How a Zeeman field on H polarizes the rest of cyclic H₅⁻

H₅⁻ is a regular 5-gon in the yz plane with a vertex on the z axis. It has H–H = 1.14 Å. Ĥ is the Coulomb Hamiltonian of 6 electrons in 5 orbitals: 1a₁² 2a₁² 1b₂² of Hartree–Fock (RHF) in aug-cc-pVDZ, and the 2 virtual combinations closest to the STO-3G space. Its rounded integrals define a finite-basis problem, not the continuum one. Energies are in Eh, with totals counted from E(RHF) = −2.658 Eh. The Fock levels are 1a₁ −0.424, 2a₁ −0.109, 1b₂ −0.109, 3a₁ 0.783 and 2b₂ 0.783. Percentages are uncertified weights of vectors in excitations i → a of the RHF determinant (only the largest are listed).

ψ is the lowest of 28 ¹A₁ states (in C₂v), with energy E₀. Let O_b be the valence spin S_z on atom b, in Löwdin-orthogonalized projections of the valence STO-3G functions. Adding −εO_a to Ĥ, where a is one of the H atoms, changes ⟨O_b⟩ by εR_b to first order. Bound R_b, first when b is one of the H atoms, 2 bonds away. Bounds are rounded outwards. Widths are taken from the printed bounds; other table entries, intermediate steps and diagnostics use unrounded values.

As an exception, the self-response's ratio to the uncoupled one comes from the printed numbers. Its range is rounded outwards.

R_b = 2⟨f|K⁻¹|g⟩, where K = Ĥ − E₀, and f and g are O_aψ and O_bψ, both triplets. An untimed diagonalization, then verified, supplies ψ and the gap in K ⪰ Δ for each symmetry in which f has a part:
symmetry | states | lowest state | Δ | f consists of | ‖f‖ | ‖g‖ | ⟨f, g⟩
³A₁ | 21 | 44% 2a₁ → 3a₁ | 0.481 | 44% 1a₁ → 3a₁ and 44% 1b₂ → 2b₂ | 0.2587 | 0.1927 | −0.0347
³B₂ | 24 | 44% 1b₂ → 3a₁ | 0.481 | 73% 1b₂ → 3a₁ and 22% 1a₁ → 2b₂ | 0.268 | 0.3188 | 0.0298

For any x and y, with residuals r = f − Kx and s = g − Ky, J = ⟨f, y⟩ + ⟨x, s⟩ is off by ⟨r|K⁻¹|s⟩. As ‖2K⁻¹ − 1/Δ‖ ≤ 1/Δ, R_b lies in 2J + (⟨r, s⟩ ± ‖r‖‖s‖)/Δ, summed over symmetries (Barnsley–Robinson). With x = y = 0 this is (−0.03468 ± 0.2587×0.1927)/0.481 + (0.02981 ± 0.2680×0.3188)/0.481 ≈ [−0.30, 0.28]. Taking x = f/ω, with f's mean excitation energy ω = 0.534 and 0.516, and y likewise, gives −0.0275 + (−0.001767 ± 0.06256×0.03539)/0.481 + (0.002878 ± 0.05523×0.07542)/0.481 ≈ [−0.039, −0.011]. Later rows make J stationary in larger spaces: the span of O_cψ over all atoms c, or excitations of the determinant. Widths are relative to the uncertified R_b = −0.0246.
x and y | dimension | ms | 2J | centre shift | ± | R_b | relative width | R_a
x = y = 0 | 0 | 1 | 0 | −0.01 | 0.281 | [−0.30, 0.28] | 2360% | [0.00, 0.58]
x ∝ f, y ∝ g | 2 | 1 | −0.0275 | 0.0023 | 0.0133 | [−0.039, −0.011] | 114% | [0.528, 0.558]
span of all O_cψ | 4 | 2 | −0.0276 | 0.0021 | 0.0127 | [−0.039, −0.012] | 110% | [0.529, 0.558]
singles | 6 | 1 | −0.017 | −0.006 | 0.063 | [−0.09, 0.05] | 569% | [0.50, 0.64]
up to doubles | 24 | 1 | −0.0274 | 0.0056 | 0.0419 | [−0.064, 0.021] | 346% | [0.521, 0.613]
up to triples | 42 | 1 | −0.0245503 | −0.0000036 | 0.0000036 | [−0.024558, −0.024550] | 0.033% | [0.545190, 0.545200]

2J is no bound off the diagonal: it is too high in the row 'singles' and too low in 'x ∝ f, y ∝ g'. The 4 vectors made from the correlated ψ give an interval 3.1 times narrower than the 24 excitations of the determinant.

For all atoms, beside the uncertified sum over uncoupled RHF orbitals:
b | bonds from H | ⟨f, g⟩ | uncoupled | x ∝ f, y ∝ g | span of all O_cψ | up to triples | first of all the trial spaces to fix the sign
H | 0 | 0.1387 | 0.245 | [0.528, 0.558] | [0.529, 0.558] | [0.545190, 0.545200] | x ∝ f, y ∝ g
H (×2) | 1 | −0.0645 | −0.098 | [−0.260, −0.233] | [−0.259, −0.233] | [−0.248048, −0.248039] | x ∝ f, y ∝ g
H (×2) | 2 | −0.0049 | −0.024 | [−0.041, −0.011] | [−0.040, −0.011] | [−0.024559, −0.024549] | x ∝ f, y ∝ g

Alternation of the sign with the number of bonds provably fails at the H 2 bonds away. By the best bounds on R_a, the self-response is 2.22 to 2.23 times the uncoupled one.